Local energies for the transverse-field Ising model on a graph of five sites and seven bonds

The bonds ⟨ij⟩ are 1–2, 1–3, 1–4, 2–5, 3–4, 3–5, 4–5. With Pauli matrices, H = Σ J ZᵢZⱼ − Σ h Xᵢ. Enclose the lowest eigenvalue E₀ for
  (a) J = −1; h = 4
  (b) J = 2 on 3–4 and 1 elsewhere; h = 2 on sites 1, 5 and 4 elsewhere
  (c) J = 1; h = 3

Bounds are rounded outwards (lower ones down, upper ones up). Percentages come from the rounded numbers as printed.

(a) No off-diagonal element is positive, so by Perron–Frobenius some ground state is nonnegative and has every symmetry. Up to the site permutations (1 5) and (3 4), and flipping all spins, the amplitudes (with their weights) are ψ₁ on ↑↑↑↑↑ (2), ψ₂ on ↓↑↑↑↑ (4), ψ₃ on ↑↓↑↑↑ (2), ψ₄ on ↑↑↓↑↑ (4), ψ₅ on ↓↓↑↑↑ (4), ψ₆ on ↓↑↓↑↑ (8), ψ₇ on ↓↑↑↑↓ (2), ψ₈ on ↑↓↓↑↑ (4), ψ₉ on ↑↑↓↓↑ (2). The weight w counts the configurations that share an amplitude. H is symmetric for the squared norm Σ wψ², and ⟨H⟩ = Σ wψ(Hψ)/Σ wψ². On the amplitudes, H acts as
  (Hψ)₁ = −7ψ₁ − 8ψ₂ − 4ψ₃ − 8ψ₄
  (Hψ)₂ = −4ψ₁ − ψ₂ − 4ψ₅ − 8ψ₆ − 4ψ₇
  (Hψ)₃ = −4ψ₁ − 3ψ₃ − 8ψ₅ − 8ψ₈
  (Hψ)₄ = −4ψ₁ − ψ₄ − 8ψ₆ − 4ψ₈ − 4ψ₉
  (Hψ)₅ = −4ψ₂ − 4ψ₃ − ψ₅ − 8ψ₆ − 4ψ₉
  (Hψ)₆ = −4ψ₂ − 4ψ₄ − 4ψ₅ − 3ψ₆ − 4ψ₈
  (Hψ)₇ = −8ψ₂ + 5ψ₇ − 8ψ₈ − 4ψ₉
  (Hψ)₈ = −4ψ₃ − 4ψ₄ − 8ψ₆ − 4ψ₇ + 3ψ₈
  (Hψ)₉ = −8ψ₄ − 8ψ₅ − 4ψ₇ + ψ₉
The row sums are −27, −21, −23, −21, −21, −19, −15, −17, −19, so E₀ ≥ −27 (Gershgorin).

For any positive ψ, the lowest level is a weighted average of the entry-by-entry ratios Hψ/ψ, as the overlap of ψ with that nonnegative ground state shows. So the least ratio is a lower bound (Barta), while ⟨H⟩ is an upper bound. ψ = (6, 4, 5, 5, 4, 4, 3, 4, 4) gives Hψ = (−134, −88, −103, −93, −88, −80, −65, −72, −80), with ratios of about −22.33, −22, −20.6, −18.6, −22, −20, −21.67, −18, −20. The least gives E₀ ≥ −67/3 ≥ −22.3334, and ⟨H⟩ = (−1608 − 1408 − 1030 − 1860 − 1408 − 2560 − 390 − 1152 − 640)/(72 + 64 + 50 + 100 + 64 + 128 + 18 + 64 + 32) = −1507/74 ≤ −20.3648.

ψ = (20, 13, 15, 13, 13, 11, 9, 10, 12) gives Hψ = (−408, −269, −309, −269, −261, −229, −187, −206, −232), with ratios of about −20.4, −20.69, −20.6, −20.69, −20.08, −20.82, −20.78, −20.6, −19.33. The least gives E₀ ≥ −229/11 ≥ −20.8182, and ⟨H⟩ = (−16320 − 13988 − 9270 − 13988 − 13572 − 20152 − 3366 − 8240 − 5568)/(800 + 676 + 450 + 676 + 676 + 968 + 162 + 400 + 288) ≤ −20.4992.

Hence −20.8182 ≤ E₀ ≤ −20.4992, a gap of 2.4% of the trial energy's depth below the best unsymmetrized configuration (at −7). Numerically (uncertified) E₀ ≈ −20.5064, so the lower bound has 98% of the slack.

(b) Now
  (Hψ)₁ = 8ψ₁ − 4ψ₂ − 4ψ₃ − 8ψ₄
  (Hψ)₂ = −2ψ₁ + 2ψ₂ − 4ψ₅ − 8ψ₆ − 2ψ₇
  (Hψ)₃ = −4ψ₁ + 4ψ₃ − 4ψ₅ − 8ψ₈
  (Hψ)₄ = −4ψ₁ − 4ψ₆ − 4ψ₈ − 4ψ₉
  (Hψ)₅ = −4ψ₂ − 2ψ₃ + 2ψ₅ − 8ψ₆ − 2ψ₉
  (Hψ)₆ = −4ψ₂ − 2ψ₄ − 4ψ₅ − 6ψ₆ − 2ψ₈
  (Hψ)₇ = −4ψ₂ − 4ψ₇ − 8ψ₈ − 4ψ₉
  (Hψ)₈ = −4ψ₃ − 4ψ₄ − 4ψ₆ − 4ψ₇ − 4ψ₈
  (Hψ)₉ = −8ψ₄ − 4ψ₅ − 4ψ₇
The row sums are −8, −14, −12, −16, −14, −18, −20, −20, −16, so E₀ ≥ −20.

ψ = (2, 3, 3, 3, 3, 4, 4, 4, 3) gives Hψ = (−32, −50, −40, −52, −50, −62, −72, −72, −52), with ratios of about −16, −16.67, −13.33, −17.33, −16.67, −15.5, −18, −18, −17.33. The least gives E₀ ≥ −18, and ⟨H⟩ = (−128 − 600 − 240 − 624 − 600 − 1984 − 576 − 1152 − 312)/(8 + 36 + 18 + 36 + 36 + 128 + 32 + 64 + 18) = −777/47 ≤ −16.5319.

ψ = (6, 8, 8, 10, 8, 10, 14, 13, 10) gives Hψ = (−96, −136, −128, −156, −132, −170, −232, −220, −168), with ratios of about −16, −17, −16, −15.6, −16.5, −17, −16.57, −16.92, −16.8. The least gives E₀ ≥ −17, and ⟨H⟩ = (−1152 − 4352 − 2048 − 6240 − 4224 − 13600 − 6496 − 11440 − 3360)/(72 + 256 + 128 + 400 + 256 + 800 + 392 + 676 + 200) ≤ −16.6389.

Hence −17 ≤ E₀ ≤ −16.6389, a gap of 2.9% of the trial energy's depth below the best unsymmetrized configuration (at −4). Numerically E₀ ≈ −16.6538, so the lower bound has 96% of the slack.

(c) Now
  (Hψ)₁ = 7ψ₁ − 6ψ₂ − 3ψ₃ − 6ψ₄
  (Hψ)₂ = −3ψ₁ + ψ₂ − 3ψ₅ − 6ψ₆ − 3ψ₇
  (Hψ)₃ = −3ψ₁ + 3ψ₃ − 6ψ₅ − 6ψ₈
  (Hψ)₄ = −3ψ₁ + ψ₄ − 6ψ₆ − 3ψ₈ − 3ψ₉
  (Hψ)₅ = −3ψ₂ − 3ψ₃ + ψ₅ − 6ψ₆ − 3ψ₉
  (Hψ)₆ = −3ψ₂ − 3ψ₄ − 3ψ₅ − 4ψ₆ − 3ψ₈
  (Hψ)₇ = −6ψ₂ − 5ψ₇ − 6ψ₈ − 3ψ₉
  (Hψ)₈ = −3ψ₃ − 3ψ₄ − 6ψ₆ − 3ψ₇ − 3ψ₈
  (Hψ)₉ = −6ψ₄ − 6ψ₅ − 3ψ₇ − ψ₉
The row sums are −8, −14, −12, −14, −14, −16, −20, −18, −16, so E₀ ≥ −20.

ψ = (3, 4, 4, 4, 4, 4, 6, 5, 5) gives Hψ = (−39, −59, −51, −59, −59, −67, −99, −81, −71), with ratios −13, −14.75, −12.75, −14.75, −14.75, −16.75, −16.5, −16.2, −14.2. The least gives E₀ ≥ −67/4 = −16.75, and ⟨H⟩ = (−234 − 944 − 408 − 944 − 944 − 2144 − 1188 − 1620 − 710)/(18 + 64 + 32 + 64 + 64 + 128 + 72 + 100 + 50) = −571/37 ≤ −15.4324.

ψ = (8, 12, 10, 12, 11, 13, 20, 16, 14) gives Hψ = (−118, −183, −156, −180, −175, −205, −310, −252, −212), with ratios of about −14.75, −15.25, −15.6, −15, −15.91, −15.77, −15.5, −15.75, −15.14. The least gives E₀ ≥ −175/11 ≥ −15.9091, and ⟨H⟩ = (−1888 − 8784 − 3120 − 8640 − 7700 − 21320 − 12400 − 16128 − 5936)/(128 + 576 + 200 + 576 + 484 + 1352 + 800 + 1024 + 392) ≤ −15.5307.

Hence −15.9091 ≤ E₀ ≤ −15.5307, a gap of 3.6% of the trial energy's depth below the best unsymmetrized configuration (at −5). Numerically E₀ ≈ −15.5376, so the lower bound has 98% of the slack.